The transverse-field Ising model on a square cupola, at Γ = 0.5

With Pauli matrices on 12 sites, H = C − Γ Σ Xᵢ and C = Σ J ZᵢZⱼ over 20 bonds:
J = 2 on 1–9, 2–9, 3–10, 4–10, 5–11, 6–11, 7–12, 8–12
J = 1 on 9–10, 9–12, 10–11, 11–12
J = −1 on 1–2, 1–8, 2–3, 3–4, 4–5, 5–6, 6–7, 7–8
Bound the lowest energy E₀.

Bounds are rounded outwards (lower ones down, upper ones up), and the values g(b) are rounded down before they are summed. Errors come from the printed bounds.

C is least, −20, in 16 configurations, such as {3,4,7,8,9,11} down, which frustrates 1–8, 2–3, 4–5, 6–7. So −20 − 12×0.5 = −26 ≤ E₀ ≤ −20. Give each site half of its bonds' energy, of size at most ½Σ|J|. Xᵢ anticommutes with that, so E₀ ≥ −8×√(0.5² + 2²) − 4×√(0.5² + 3²) ≥ −28.658. That ignores frustration. Sharing out only 0.2C, and bounding the rest by C's minimum, E₀ ≥ −0.8×20 − 8×√(0.5² + 0.4²) − 4×√(0.5² + 0.6²) ≥ −24.247.

No off-diagonal element is positive, so E₀ ≥ min Hψ/ψ over configurations, for any ψ > 0 (Barta). Take ψ = r^(C/2) with r = 0.64. If flipping site i raises C by 2bᵢ, then Hψ/ψ = Σ g(bᵢ) with g(b) = −b/2 − 0.5×0.64ᵇ, which is at least −3.035 at b = 6, −2.084 at 4, −1.205 at 2, −0.5 at 0, −0.221 at −2, −0.981 at −4, −4.276 at −6. The worst configuration at each value of C:
C | configurations | down spins of the worst | Hψ/ψ
−20 | 16 | {3,4,7,8,9,11} | 4g(6) + 8g(2) ≥ −21.78
−16 | 80 | {3,4,9,11} | 3g(6) + 2g(4) + 4g(2) + 2g(0) + g(−2) ≥ −19.314
−12 | 212 | {3,4,5,6,9} | g(6) + 4g(4) + 4g(2) + g(0) + g(−2) + g(−4) ≥ −17.893
−8 | 472 | {3,4,7,8,9} | g(6) + 2g(4) + 6g(2) + 2g(−2) + g(−6) ≥ −19.151
−4 | 684 | {3,4,9} | g(6) + 2g(4) + 3g(2) + 3g(0) + g(−2) + g(−4) + g(−6) ≥ −17.796
0 | 992 | {1,2,3,4} | 2g(4) + 4g(2) + 2g(0) + 2g(−2) + 2g(−6) ≥ −18.982
4 | 812 | {1,2,5,6} | 6g(2) + 4g(−2) + 2g(−6) ≥ −16.666
8 | 632 | {1,2} | 3g(2) + 4g(0) + 2g(−2) + 3g(−6) ≥ −18.885
12 | 196 | {} | 8g(0) + 4g(−6) ≥ −21.104
So Barta's bound is E₀ ≥ −21.78.

The eigenvector certifies −20.62461 ≤ E₀ ≤ −20.62460. It has mean X ≈ 0.22, and weight ≈ 0.86 on the 16 minima of C. Optimized Barta and Rayleigh bounds, with sizes counted after symmetry, and errors from that upper end relative to the 0.6246 that it gains below −20:
  log ψ ∝ C (1 parameter): −21.761 (182%) and −20.497 (20%)
  a weight per bond (4 parameters): −20.734 (18%) and −20.611 (2.2%)
  + ZᵢZⱼ at distance 2 (8 parameters): −20.695 (11%) and −20.614 (1.7%)
  + all ZᵢZⱼ (12 parameters): −20.689 (10%) and −20.6158 (1.4%)
  + any function of each bᵢ (16 parameters, 0.1 s): −20.654 (4.7%) and −20.6227 (0.30%)
Minimizing ⟨H⟩ subject only to ⟨O†O⟩ ≥ 0 needs no enumeration. It gives −22.476 (296%; 38 moments) with O spanned by 1 and single Paulis, −21.065 (71%; 87 moments) with bond ZZ too and −20.640 (2.5%; 590 moments, 0.5 s) with all bond strings.

The two simple lower bounds at other fields, each retuned, with wC shared out among the sites and the rest bounded by C's minimum:
Γ | w | anticommutation ≥ | r | Barta ≥ | E₀ ≤
0.25 | 0.1 | −22.13 | 0.566 | −20.68 | −20.14
1 | 0.45 | −28.49 | 0.72 | −24.72 | −22.67
3 | 1 | −45.82 | 0.8567 | −42.36 | −40.15
10 | 1 | −123.35 | 0.9512 | −122.01 | −121.15